Order of two Bloch levels at Γ in an orthorhombic lattice with space group Pna2₁

A particle in the infinite continuum has H = −∇² + V, with

V = 0.2 C₁ − 0.2 C₂ + 0.2 C₃ + 0.3 C₄
C₁ = cos x cos y
C₂ = sin y sin z
C₃ = sin y cos z
C₄ = sin x cos y cos z

The coordinates are the phases bᵢ·r of the cell's reciprocal basis, so ∇² = ∂x² + 0.75∂y² + 1.25∂z², with energies in units of ħ²b₁²/2m. Reciprocal vectors G = (h, j, l) have integer entries, and |G|² = h² + 0.75j² + 1.25l².

At Bloch vector k = (0, 0, 0), sector A is even under (x, y, z) → (x + π, −y + π, z), and odd under (−x + π, y + π, z + π). Sector B is odd under (−x + π, y + π, z + π) and (x + π, −y + π, z). Bound their lowest levels, E_A and E_B, and Δ = E_B − E_A.

Bounds are rounded outwards (lower ones down, upper ones up). Percentages and bounds on Δ come from the printed numbers.

Term by term V ≥ −(0.2×1 + 0.2×1 + 0.2×1 + 0.3×1) = −0.9, and subdividing the cell proves V ≥ v = −0.431.

Sector A has symmetrized waves of kinetic energy 0.75, 1.25, 1.25, …, of which twelve are needed.

function | kinetic energy t | mean square
f₁ = sin y | 0.75 | 1/2
f₂ = cos z | 1.25 | 1/2
f₃ = sin z | 1.25 | 1/2
f₄ = sin x cos y | 1.75 | 1/4
f₅ = cos x cos y cos z | 3 | 1/8
f₆ = cos x sin 2y | 4 | 1/4
f₇ = cos 2y cos z | 4.25 | 1/4
f₈ = cos 2y sin z | 4.25 | 1/4
f₉ = sin x sin 2y cos z | 5.25 | 1/8
f₁₀ = sin y sin 2z | 5.75 | 1/4
f₁₁ = sin y cos 2z | 5.75 | 1/4
f₁₂ = sin x cos y cos 2z | 6.75 | 1/8

C₁f₁ = (1/2) f₆
C₂f₁ = (1/2) f₃ − (1/2) f₈
C₃f₁ = (1/2) f₂ − (1/2) f₇
C₄f₁ = (1/2) f₉
Vf₁ = 0.1 f₂ − 0.1 f₃ + 0.1 f₆ − 0.1 f₇ + 0.1 f₈ + 0.15 f₉
C₁f₂ = f₅
C₂f₂ = (1/2) f₁₀
C₃f₂ = (1/2) f₁ + (1/2) f₁₁
C₄f₂ = (1/2) f₄ + (1/2) f₁₂
Vf₂ = 0.1 f₁ + 0.15 f₄ + 0.2 f₅ − 0.1 f₁₀ + 0.1 f₁₁ + 0.15 f₁₂

So f₁ has energy θ = 0.75, and squared couplings (after normalization) w₂ = 0.1² = 0.01, w₃ = 0.1² = 0.01, w₆ = 0.1²/2 = 0.005, w₇ = 0.1²/2 = 0.005, w₈ = 0.1²/2 = 0.005 and w₉ = 0.15²/4 = 0.005625. Orthogonal to f₁ and f₂, H ≥ t + v ≥ 1.25 − 0.431 = 0.819. So E = 0.662 is a lower bound if the Schur complement of H − E on f₁ and f₂ is nonnegative. Each other function lowers that by at most the product of its couplings over t + v − E, which leaves 1/2 × [[a, b], [b, c]], with
a = 0.088 − 0.01/0.157 − 0.005/2.907 − 0.01/3.157 − 0.005625/4.157 ≥ 0.018
c = 0.588 − 0.01125/0.657 − 0.01/1.907 − 0.01/4.657 − 0.005625/5.657 ≥ 0.5624
b = 0.1
As a > 0 and ac ≥ b², E_A ≥ 0.662. From above, f₁ + u f₂ has energy (0.75 + 0.2 u + 1.25 u²)/(1 + u²), and u = −0.19 gives E_A ≤ 0.731.

Sector B starts at t = 0.75, 1, 1.75, …, of which eleven are needed.

function | t | mean square
g₁ = cos y | 0.75 | 1/2
g₂ = cos x | 1 | 1/2
g₃ = sin x cos z | 2.25 | 1/4
g₄ = cos x sin y sin z | 3 | 1/8
g₅ = cos x sin y cos z | 3 | 1/8
g₆ = cos x cos 2y | 4 | 1/4
g₇ = sin 2y sin z | 4.25 | 1/4
g₈ = sin 2y cos z | 4.25 | 1/4
g₉ = cos 2x cos y | 4.75 | 1/4
g₁₀ = sin x cos 2y cos z | 5.25 | 1/8
g₁₁ = sin 2x cos y cos z | 6 | 1/8

C₁g₁ = (1/2) g₂ + (1/2) g₆
C₂g₁ = (1/2) g₇
C₃g₁ = (1/2) g₈
C₄g₁ = (1/2) g₃ + (1/2) g₁₀
Vg₁ = 0.1 g₂ + 0.15 g₃ + 0.1 g₆ − 0.1 g₇ + 0.1 g₈ + 0.15 g₁₀
C₁g₂ = (1/2) g₁ + (1/2) g₉
C₂g₂ = g₄
C₃g₂ = g₅
C₄g₂ = (1/2) g₁₁
Vg₂ = 0.1 g₁ − 0.2 g₄ + 0.2 g₅ + 0.1 g₉ + 0.15 g₁₁

Here θ = 0.75, and w₂ = 0.1² = 0.01, w₃ = 0.15²/2 = 0.01125, w₆ = 0.1²/2 = 0.005, w₇ = 0.1²/2 = 0.005, w₈ = 0.1²/2 = 0.005 and w₁₀ = 0.15²/4 = 0.005625. Keeping g₁ and g₂, with E = 0.698 below 1.75 − 0.431:
a = 0.052 − 0.01125/1.121 − 0.005/2.871 − 0.01/3.121 − 0.005625/4.121 ≥ 0.0356
c = 0.302 − 0.02/1.871 − 0.005/3.621 − 0.005625/4.871 ≥ 0.2887
b = 0.1
As a > 0 and ac ≥ b², E_B ≥ 0.698. From above, g₁ + u g₂ has energy (0.75 + 0.2 u + u²)/(1 + u²), and u = −0.35 gives E_B ≤ 0.715.

So far −0.033 ≤ Δ ≤ 0.053, which leaves the order open. Now let P project on a sector's n functions of least kinetic energy, listed above or not. Ritz's upper bound ignores the rest. Schur's lower bound keeps the couplings to them, but lowers V to −0.431 among them. Aronszajn's lowers W = V + 0.431 ≥ 0 to WP(PWP)⁻¹PW, and also bounds the second level, which Temple's inequality needs.

sector | n | Ritz (upper) | Schur | Aronszajn | Temple | (upper − best lower)/splitting | time
A | 1 | 0.750 | 0.635 | 0.652 | 0.161 | 2175% | 4 ms
A | 3 | 0.7128 | 0.7056 | 0.7058 | 0.6678 | 155% | 3 ms
A | 8 | 0.7107 | 0.7062 | 0.7062 | 0.6807 | 99.9% | 5 ms
A | 19 | 0.706771 | 0.706700 | 0.706701 | 0.705994 | 1.6% | 6 ms
A | 42 | 0.7067065 | 0.7067053 | 0.7067054 | 0.7066841 | 0.024% | 9 ms
A | 93 | 0.70670544 | 0.70670543 | 0.70670543 | 0.70670542 | 0.00022% | 21 ms
B | 1 | 0.75 | 0.52 | 0.54 | −0.57 | 4661% | 5 ms
B | 3 | 0.715 | 0.698 | 0.699 | 0.610 | 355% | 5 ms
B | 7 | 0.7075 | 0.7015 | 0.7016 | 0.6451 | 131% | 6 ms
B | 19 | 0.702215 | 0.702198 | 0.702199 | 0.701879 | 0.36% | 13 ms
B | 46 | 0.70220037 | 0.70219975 | 0.70219975 | 0.70217767 | 0.014% | 11 ms
B | 108 | 0.70219978 | 0.70219977 | 0.70219977 | 0.70219976 | 0.00022% | 28 ms

Hence −0.00450567 ≤ Δ ≤ −0.00450565, and B is lower. Among all the levels at this k (uncertified), E_A is band 3 and E_B is band 2.

First-order perturbation theory gives Δ = 0, missing the splitting. Second order gives 0.75 − 0.02/0.5 − 0.005/3.25 − 0.01/3.5 − 0.005625/4.5 ≈ 0.70435 for A, which is provably too low, by about 52% of |Δ|. For B it gives 0.75 − 0.01/0.25 − 0.01125/1.5 − 0.005/3.25 − 0.01/3.5 − 0.005625/4.5 ≈ 0.69685, which is provably too low, by about 119% of |Δ|.

Against E_B ≈ 0.702200, at n = 7 the Ritz value, 0.707431, is 0.005231 too high and the Schur bound, 0.701543, is 0.000657 too low. The omitted part of the state has mean kinetic energy 4.4 and mean potential −0.03 (uncertified), where the bound assumes −0.431. Giving every omitted function the least of their kinetic energies, 4, makes the Schur bound 0.700604, which multiplies its error by 2.4. Using the floor −0.9 instead makes the Schur bound 0.700549, which multiplies its error by 2.5.